Ising model on the checkerboard lattice: how to share the energy among clusters

The infinite checkerboard lattice consists of the integer points (x, y) with x + y odd, with metric R² = x² + y². Only symmetries that also keep the grid of points with x and y both even count. Each site has a spin σ = ±1, and H = Σ J σᵢσⱼ, counting each pair once, with couplings labelled by symmetry class.

class | R² | example | pairs per site
1 | 2 | (1,0) to (0,1) | 2
2 | 4 | (−1,0) to (1,0) | 1
3 | 8 | (−1,0) to (1,2) | 2
4 | 10 | (3,0) to (0,1) | 4

Bound the ground-state energy per site, E₀, for (J₁, J₂, J₃, J₄) = (3, −1, 1, −1), (−20, 4, 7, 8) and (6, 3, −2, −1).

With spatial averages C = ⟨σᵢσⱼ⟩, the energy per site is E = 2J₁C₁ + J₂C₂ + 2J₃C₃ + 4J₄C₄. If a cluster's energy ε averages to E over its symmetry images, then E₀ ≥ min ε. Equal shares divide each coefficient by the number of such terms in the cluster. Optimized shares, from a linear program, move weight between terms that are congruent under the lattice's symmetries. Consistent marginals also allow differences of congruent products that are not in H, which average to zero too. Every bound is checked exactly on all states. The clusters need not be nested, and a site's letter also stands for its value.

sites | cluster | terms in C₁, C₂, C₃, C₄ | states up to symmetry
6 | a (1,0), b (3,0), c (0,1), d (4,1), e (1,2), f (3,2) | 4, 2, 2, 4 | 24
8 | a (1,−2), b (0,−1), c (2,−1), d (−1,0), e (3,0), f (0,1), g (2,1), k (1,2) | 8, 2, 6, 8 | 84
9 | a (1,−2), b (0,−1), c (2,−1), d (−1,0), e (1,0), f (3,0), g (0,1), k (2,1), l (1,2) | 12, 4, 6, 8 | 168
12 | a (0,−1), b (2,−1), c (−1,0), d (1,0), e (3,0), f (0,1), g (2,1), k (−1,2), l (1,2), m (3,2), o (0,3), p (2,3) | 16, 8, 8, 16 | 570

The 6-site cluster can be checked by hand. The table below lists its states up to symmetry and a flip of all spins, with their sums of the terms in C₁, C₂, C₃, C₄, and their energies.
For (3, −1, 1, −1), equal shares for (C₁, C₂, C₃, C₄) are (3/2, −1/2, 1, −1), which gives ε₁ ≥ −11.
For (−20, 4, 7, 8), equal shares are (−10, 2, 7, 8), which gives ε₂ ≥ −90.
For (6, 3, −2, −1), equal shares are (3, 3/2, −2, −1), which gives ε₃ ≥ −15.

abcdef | sums of its terms | 2ε₁ | ε₂ | 2ε₃
++++++ | 4, 2, 2, 4 | 6 | 10 | 14
+++++− | 2, 0, 0, 2 | 2 | −4 | 8
++++−− | 0, 2, −2, 0 | −6 | −10 | 14
+++−++ | 0, 2, 2, 0 | 2 | 18 | −2
+++−+− | 2, 0, 0, −2 | 10 | −36 | 16
+++−−+ | −2, 0, 0, 2 | −10 | 36 | −16
+++−−− | 0, 2, −2, 0 | −6 | −10 | 14
++−−++ | −4, 2, 2, −4 | −2 | 26 | −18
++−−+− | −2, 0, 0, −2 | −2 | 4 | −8
+−+++− | 0, −2, −2, 0 | −2 | −18 | 2
+−++−+ | 0, −2, 2, 0 | 6 | 10 | −14
+−+−+− | 4, −2, −2, −4 | 18 | −90 | 34
+−+−−+ | 0, −2, 2, 0 | 6 | 10 | −14
+−−++− | −4, −2, −2, 4 | −22 | 54 | −30

For (3, −1, 1, −1), take σ = −1 only where 3x + y ≡ 1, 3 mod 8 (8-site cell). Its moments (C₁, C₂, C₃, C₄) are (−1/2, 0, 0, 1/2), so E₀ ≤ −5. The table gives a lowest state of each cluster under equal shares, and its lower bounds. Gaps, in brackets, are relative to the ordering energy (a uniformly random configuration’s energy minus this one’s), 5. Consistent marginals gain nothing over optimized shares on these clusters. An entry “same” repeats the bound to its left.

sites | lowest state | equal | optimized
6 | +−−++− | −11 (120%) | same
8 | ++−−++−+ | −20/3 (33%) | −5
9 | ++−−+++−+ | −31/6 (3.3%) | −5
12 | ++−−−+++++−− | −11/2 (10%) | −5

So E₀ = −5. On 8 sites equal shares pick ++−−++−+, which, averaged over the cluster's symmetries, gives ⟨bd⟩ = −1 but ⟨ab⟩ = 0, although these are congruent.

For (−20, 4, 7, 8), take σ = −1 only where x − y ≡ 1, 3 mod 8 (8-site cell). Its moments are (1/2, 0, 0, −1/2), so E₀ ≤ −36. Gaps, in brackets, are relative to the ordering energy, 36. Consistent marginals gain nothing over optimized shares on these clusters.

sites | lowest state | equal | optimized
6 | +−+−+− | −90 (150%) | same
8 | +++++−−− | −134/3 (24%) | −36
9 | ++++−+−−− | −38 (5.6%) | −36
12 | ++++−+−+−−−− | −36 | same

So E₀ = −36. On 8 sites equal shares pick +++++−−−, which gives ⟨bg⟩ = −1 but ⟨ad⟩ = 0.

For (6, 3, −2, −1), take σ = −1 only where x ≡ 1 mod 2 (2-site cell). Its moments are (−1, 1, 1, −1), so E₀ ≤ −9. Gaps, in brackets, are relative to the ordering energy, 9. Consistent marginals gain nothing over optimized shares on these clusters.

sites | lowest state | equal | optimized
6 | +−−++− | −15 (67%) | same
8 | +−−++++− | −29/3 (7.4%) | −9
9 | +−−+++−−+ | −9 | same
12 | ++−−−++−−−++ | −9 | same

So E₀ = −9.

The linear programs for the two largest clusters took 0.07 s on 9 sites and 0.2 s on 12 sites.